Lower bounds from smaller clusters, for an exciton on a neutral double donor with hole mass 1.25 and electron mass 1 in a plane

Five point charges move in a continuous plane, with H = Σ pᵢ²/2mᵢ + Σᵢ<ⱼ qᵢqⱼ/rᵢⱼ and ħ = 1. Particles 1 to 5 have charges +2, +1, −1, −1, −1 and masses ∞, 1.25, 1, 1, 1. E is the bottom of the spectrum. No exclusion principle is imposed, as if identical particles were bosons or all had different internal states. Labels such as 13 name groups of particles. Bound E by splitting H.

Bounds are rounded outwards (lower ones down, upper ones up), with each ν in the sums over pairs rounded down. Gaps, and percentages of them, come from the printed numbers.

If H is split into pieces, E is at least the sum of their ground energies. An attraction −g/r with kinetic energy νk²/2, where the momentum k is conjugate to the separation, has the ground energy −2g²/ν. An isolated pair has ν = 1/mᵢ + 1/mⱼ:
attracting pairs | g | ν | energy alone
13, 14, 15 | 2 | 1 | −8
23, 24, 25 | 1 | 1.8 | −10/9

Drop the repulsions (12, 34, 35, 45) and divide each particle's kinetic energy equally among its attractions. Rounded down, the pairs get ν₁₃ = ν₁₄ = ν₁₅ = 0.5; ν₂₃ = ν₂₄ = ν₂₅ = 23/30, so E ≥ −2[3 × 4/0.5 + 3 × 1/(23/30)] ≥ −55.827. Better, particle 2 gives 1/3 to 23, 1/3 to 24 and 1/3 to 25; 3 gives 0.84 to 13 and 0.16 to 23; 4 gives 0.84 to 14 and 0.16 to 24; 5 gives 0.84 to 15 and 0.16 to 25. Then ν₁₃ = ν₁₄ = ν₁₅ = 0.84; ν₂₃ = ν₂₄ = ν₂₅ = 0.4266, and E ≥ −2[3 × 4/0.84 + 3 × 1/0.4266] ≥ −42.637.

Any combination Σcₙpₙ with cⱼ − cᵢ = 1 (and c₁ = 0) is conjugate to the separation of i and j. A semidefinite program picks
k₁₃ = 0.128p₂ + p₃ + 0.014p₄ + 0.014p₅, ν₁₃ = 0.893
k₁₄ = 0.128p₂ + 0.014p₃ + p₄ + 0.014p₅, ν₁₄ = 0.893
k₁₅ = 0.128p₂ + 0.014p₃ + 0.014p₄ + p₅, ν₁₅ = 0.893
k₂₃ = −0.613p₂ + 0.387p₃ − 0.051p₄ − 0.051p₅, ν₂₃ = 0.67
k₂₄ = −0.613p₂ − 0.051p₃ + 0.387p₄ − 0.051p₅, ν₂₄ = 0.67
k₂₅ = −0.613p₂ − 0.051p₃ − 0.051p₄ + 0.387p₅, ν₂₅ = 0.67
To three decimals, Σνk² is 0.799p₂² + 0.997p₃² + 0.997p₄² + 0.997p₅² + 0.001p₂·p₃ + 0.001p₂·p₄ + 0.001p₂·p₅ + 0.001p₃·p₄ + 0.001p₃·p₅ + 0.001p₄·p₅, and twice the kinetic energy is 0.8p₂² + p₃² + p₄² + p₅². Unrounded, the latter minus the former is positive semidefinite. So E ≥ −2[3 × 4/0.893 + 3 × 1/0.67] ≥ −35.831.

A triple can also keep part of a repulsion. Each takes a positive part of the kinetic form, which fixes its three ν (rounded here, with their shares of the isolated values; the rest of each is spent in triples that lack that pair). Its energy is at least inf (hφ)/φ for its Hamiltonian h and any φ > 0 (Barta). Here log φ is a polynomial of 255 terms in compactified distances, and Bernstein expansions verify the infimum. With optimized shares:
134 (and likewise 135, 145): potential −0.79/r₁₃ − 0.79/r₁₄ + 0.97/r₃₄, with ν₁₃ = 0.3607 (36%), ν₁₄ = 0.3607 (36%), ν₃₄ = 0.6298 (31%). Its pair 13 alone would have −3.460, and the triple is above −3.5118.
234 (and likewise 235, 245): potential −0.03/r₂₃ − 0.03/r₂₄ + 0.03/r₃₄, with ν₂₃ = 0.03229 (1.8%), ν₂₄ = 0.03229 (1.8%), ν₃₄ = 0.00132 (0.066%). Its pair 23 alone would have −0.0557, and the triple is above −0.0727.
123 (and likewise 124, 125): potential −0.42/r₁₃ − 0.94/r₂₃ + (2/3)/r₁₂, with ν₁₃ = 0.2713 (27%), ν₂₃ = 0.8856 (49%), ν₁₂ = 0.2117 (26%). Its pair 23 alone would have −1.995, and the triple is above −2.0357.
So E ≥ −3 × 3.5118 − 3 × 0.0727 − 3 × 2.0357 ≥ −16.861.

From above, 300 correlated Gaussians give E ≤ −14.358, in ball arithmetic. Relative to that energy:
pieces | E ≥ | gap | seconds
pairs, equal shares | −55.827 | 289% | –
pairs, tuned shares | −42.637 | 197% | –
pairs, mixed momenta | −35.831 | 150% | 0.02
triples | −16.861 | 17% | 100
Thus −16.861 ≤ E ≤ −14.358, from the row for triples. Triples close 88% of the gap that pairs leave.

The rest is uncertified. The triples' own trial energies add up to −16.586, so up to about 11% of their gap comes from bounding them, and the rest from the splitting. With the repulsions dropped, the best triples would give about −34.2. In the Gaussian state the repulsion is 3.60 (12) and 8.40 (34, 35, 45), or 56% of the pairs' gap of 21.473. Each triple's mean in that state exceeds its bound. The last column is the loss, relative to |E|, of the best splitting without that triple and its copies.
triple | mean | excess, over all copies | loss without it
134 (×3) | −3.1234 | 1.1652 | 58%
234 (×3) | −0.0053 | 0.2022 | 0.98%
123 (×3) | −1.6574 | 1.1349 | 41%

The relaxations' optimal ⟨1/r⟩, beside the Gaussian state's:
pairs | coupling | pairs' optimum | triples' optimum | Gaussians
12 | +2 | dropped | 1.8 | 1.80
13, 14, 15 | −2 | 8.96 | 5.3 | 5.75
23, 24, 25 | −1 | 5.97 | 3.1 | 2.07
34, 35, 45 | +1 | dropped | 1.5 | 2.80